Frustrating spins 1/2 on a 12-site fragment of the face-centred cubic lattice

All 12 sites have spin s = 1/2. H = Σ J Sᵢ·Sⱼ over 17 bonds:
J = 1 on 1–2, 2–7, 2–8, 3–9, 4–5, 4–8, 4–10, 5–9, 5–11, 6–11, 8–9, 11–12
J = x on 1–7, 3–5, 4–9, 6–12, 8–10
As x rises from 0, bound the first point x* at which the ground state's total spin changes.

Bounds are rounded outwards (lower ones down, upper ones up), and the intercepts and slopes of the states' lines are rounded up. Percentages come from the printed bounds.

Write H = A + xB. For x ≤ 0, Lieb–Mattis applies to the sublattices {1,3,5,6,7,8,10,12} and {2,4,9,11}, of spins 8×1/2 = 4 and 4×1/2 = 2, so S = 2. Let E be the lowest energy with S = 2, and F that of the other 6 sectors. Certified diagonalization (<0.1 s) gives, at x = 0:
S | multiplets | energy ≥ | slope ⟨B⟩ ≤
0 | 132 | −4.466 | 1.029
1 | 297 | −4.666 | 1.102
2 | 275 | −4.783 | 1.117
3 | 154 | −3.393 | 1.134
4 | 54 | −1.798 | 0.996
5 | 11 | 0.310 | 1.110
The one sector left out has energy ≥ 2.999.

Split B into solvable pieces:
  S₁·S₇ ≥ −(1/2)×(1/2 + 1) = −0.75; likewise S₆·S₁₂
  S₃·S₅ ≥ −(1/2)×(1/2 + 1) = −0.75; likewise S₈·S₁₀
  S₄·S₉ ≥ −(1/2)×(1/2 + 1) = −0.75
So B ≥ −2×0.75 − 2×0.75 − 0.75 = −3.75. By Weyl, F ≥ −4.666 − 3.75x while E's state at x = 0 gives E ≤ −4.782 + 1.117x, so x* ≥ 0.116/4.867 ≥ 0.0238.

E and F are concave, so they lie above their chords and below their states' lines ⟨A⟩ + x⟨B⟩. The spin holds while one of E's lines is under F's chords, and has changed once one of F's lines is under E's chords. A coarse scan first finds the spin changed at x = 1, so start there.
x = 1: E ≥ −3.905 with line −4.17 + 0.266x, and F ≥ −4.905 (S = 0) with line −2.686 − 2.218x.
  −4.782 + 1.117x minus F's chord is −0.116 at 0 and 1.24 at 1, so x* ≥ 1×0.116/1.356 ≥ 0.085.
  −2.686 − 2.218x minus E's chord is 2.097 at 0 and −0.999 at 1, so x* ≤ 1×2.097/3.096 ≤ 0.68.
x = 0.5: E ≥ −4.255 with line −4.736 + 0.965x, and F ≥ −4.22 (S = 1) with line −4.359 + 0.279x.
  [0, 0.5] is safe: at worst, at 0.5, −4.253 < −4.220.
  −4.736 + 0.965x minus F's chord is −0.0335 at 0.5 and 1.134 at 1, so x* ≥ 0.5 + 0.5×0.0335/1.1675 ≥ 0.514.
  −4.359 + 0.279x minus E's chord is 0.0355 at 0.5 and −0.175 at 1, so x* ≤ 0.5 + 0.5×0.0355/0.2105 ≤ 0.585.
x = 0.6: E ≥ −4.161 with line −4.699 + 0.898x, and F ≥ −4.211 (S = 1) with line −4.17 − 0.065x.
  −4.736 + 0.965x minus F's chord is −0.0335 at 0.5 and 0.054 at 0.6, so x* ≥ 0.5 + 0.1×0.0335/0.0875 ≥ 0.538.
  −4.17 − 0.065x minus E's chord is 0.0525 at 0.5 and −0.048 at 0.6, so x* ≤ 0.5 + 0.1×0.0525/0.1005 ≤ 0.553.
x = 0.545: E ≥ −4.2115 with line −4.7223 + 0.9374x, and F ≥ −4.2113 (S = 1) with line −4.2684 + 0.1051x.
  [0.5, 0.545] is safe: at worst, at 0.545, −4.2114 < −4.2113.
  −4.7223 + 0.9374x minus F's chord is −0.000117 at 0.545 and 0.05114 at 0.6, so x* ≥ 0.545 + 0.055×0.000117/0.051257 ≥ 0.5451.
  −4.2684 + 0.1051x minus E's chord is 0.0003795 at 0.545 and −0.04434 at 0.6, so x* ≤ 0.545 + 0.055×0.0003795/0.0447195 ≤ 0.5455.

So 0.5451 ≤ x* ≤ 0.5455. The width is 0.073% of the lower end, and Weyl's bound reached 4.4% of that end. To first order in x, S = 0 would cross at (−4.466 + 4.783)/(1.117 − 1.029) ≈ 3.60. Classical spins start to cant near 0.423. Further diagonalization finds a ground state with S = 1 at x = 0.547; S = 0 at x = 1, 1.5, 2, 3, 5 and 10.